A particle in a polyiamond of 22 triangles

·· ·· ·· ▲A ▼B ▲C ·· ··
·· ·· ▲D ▼E ▲F ▼G ▲H ▼I
·· ▲J ▼K ▲L ▼M ▲N ▼O ▲P
▲Q ▼R ▲S ▼T ·· ▼U ▲V ··

These equilateral triangles of side 1 are joined along their common edges. Bound the lowest eigenvalue λ₁ of the continuum −∇² with hard walls. Is the uncorrected Crouzeix–Raviart level a lower bound?

Bounds are rounded outwards (lower ones down, upper ones up), and the tabulated levels μ are rounded down. Gaps and percentages come from the printed numbers.

The area is 11√3/2, so Faber–Krahn gives λ₁ ≥ 1.907. Along the three lattice directions, chord lengths ℓ are at most (4, 4, 4) in M; (4, 4, 3) in E, F and N; (4, 3, 3) in G and O. Each chord costs at least π²/ℓ², |∇ψ|² is 2/3 of the three squared derivatives' sum, and no triangle, listed or not, has a smaller Σ1/ℓ² than the first, so λ₁ ≥ (2π²/3)(1/16 + 1/16 + 1/16) ≥ 1.233.

Crouzeix–Raviart functions are linear on each triangle and match only at edge midpoints. Their lowest level μ obeys μu = 16u − 4s, where s sums u over the other edges of an edge's two triangles. By Collatz–Wielandt, the largest s/u for any positive u on the 25 inner edges bounds μ from below:

edge | u | s | s/u ≤
AB | 16 | 37 + 18 = 55 | 3.438
AE | 37 | 16 + 42 + 70 = 128 | 3.460
BC | 18 | 16 + 45 = 61 | 3.389
CG | 45 | 18 + 76 + 61 = 155 | 3.445
DE | 42 | 37 + 37 + 70 = 144 | 3.429
DK | 37 | 42 + 31 + 55 = 128 | 3.460
EF | 70 | 37 + 42 + 76 + 87 = 242 | 3.458
FG | 76 | 45 + 70 + 87 + 61 = 263 | 3.461
FM | 87 | 70 + 76 + 76 + 78 = 300 | 3.449
GH | 61 | 45 + 76 + 34 + 55 = 210 | 3.443
HI | 34 | 61 + 55 = 116 | 3.412
HO | 55 | 61 + 34 + 61 + 34 = 190 | 3.455
JK | 31 | 37 + 15 + 55 = 107 | 3.452
JR | 15 | 31 + 8 + 12 = 51 | 3.400
KL | 55 | 37 + 31 + 76 + 43 = 187 | 3.400
LM | 76 | 87 + 55 + 43 + 78 = 263 | 3.461
LT | 43 | 55 + 76 + 16 = 147 | 3.419
MN | 78 | 87 + 76 + 61 + 44 = 268 | 3.436
NO | 61 | 55 + 78 + 44 + 34 = 211 | 3.460
NU | 44 | 78 + 61 + 13 = 152 | 3.455
OP | 34 | 55 + 61 = 116 | 3.412
QR | 8 | 15 + 12 = 27 | 3.375
RS | 12 | 15 + 8 + 16 = 39 | 3.250
ST | 16 | 43 + 12 = 55 | 3.438
UV | 13 | 44 | 3.385

So μ ≥ 16 − 4×263/76 = 41/19, from FG and LM. Liu's bound 1/λ₁ ≤ 1/μ + (0.1893h)² allows for what such functions miss on triangles of side h. With h = 1 it gives λ₁ ≥ 2.003. From above, take a continuous piecewise linear ψ with these values on the lattice with h = 1/2, where dots lie on the wall:

                 ·   ·   ·
               ·   6   6   ·
             ·  10  14  10   ·   ·   ·
           ·  11  18  18  12   4   ·
         ·  10  18  20  17   9   ·
       ·   7  13  15  13  10   4   ·
     ·   4   8   8   ·   5   ·   ·   ·
   ·   2   4   4   ·   ·   1   ·
 ·   ·   ·   ·   ·       ·   ·   ·

With Σψ² = 3525 and Σψψ′ = 8727 over neighbouring pairs, λ₁ ≤ 32(10575 − 8727)/(10575 + 8727) ≤ 3.064. On finer meshes, the same two methods give:

h | edges | μ | lower | upper | gap/upper | time
1/2 | 116 | 2.5538 | 2.496 | 3.055 | 18% | 7 ms
1/4 | 496 | 2.678 | 2.662 | 2.859 | 6.9% | 10 ms
1/8 | 2048 | 2.72629 | 2.7221 | 2.7948 | 2.6% | 30 ms
1/16 | 8320 | 2.7450 | 2.7439 | 2.7722 | 1.0% | 0.3 s (also bounding λ₂ to λ₅)

Given λ₂ ≥ 5.31 from the last mesh, Lehmann–Goerisch with 1953 quartic functions narrows this to 2.75793 ≤ λ₁ ≤ 2.75807.

At h = 1, μ ≈ 2.221. With λ₁ ≈ 2.7580, and from h = 1 to 1/16, μ/λ₁ − 1 is −19%, −7.4%, −2.9%, −1.1% and −0.47%. So μ isn't seen to exceed λ₁ on these meshes, though only Liu's term guarantees a bound. That term accounts for 22% of the slack at h = 1/2 and 7.8% at 1/16.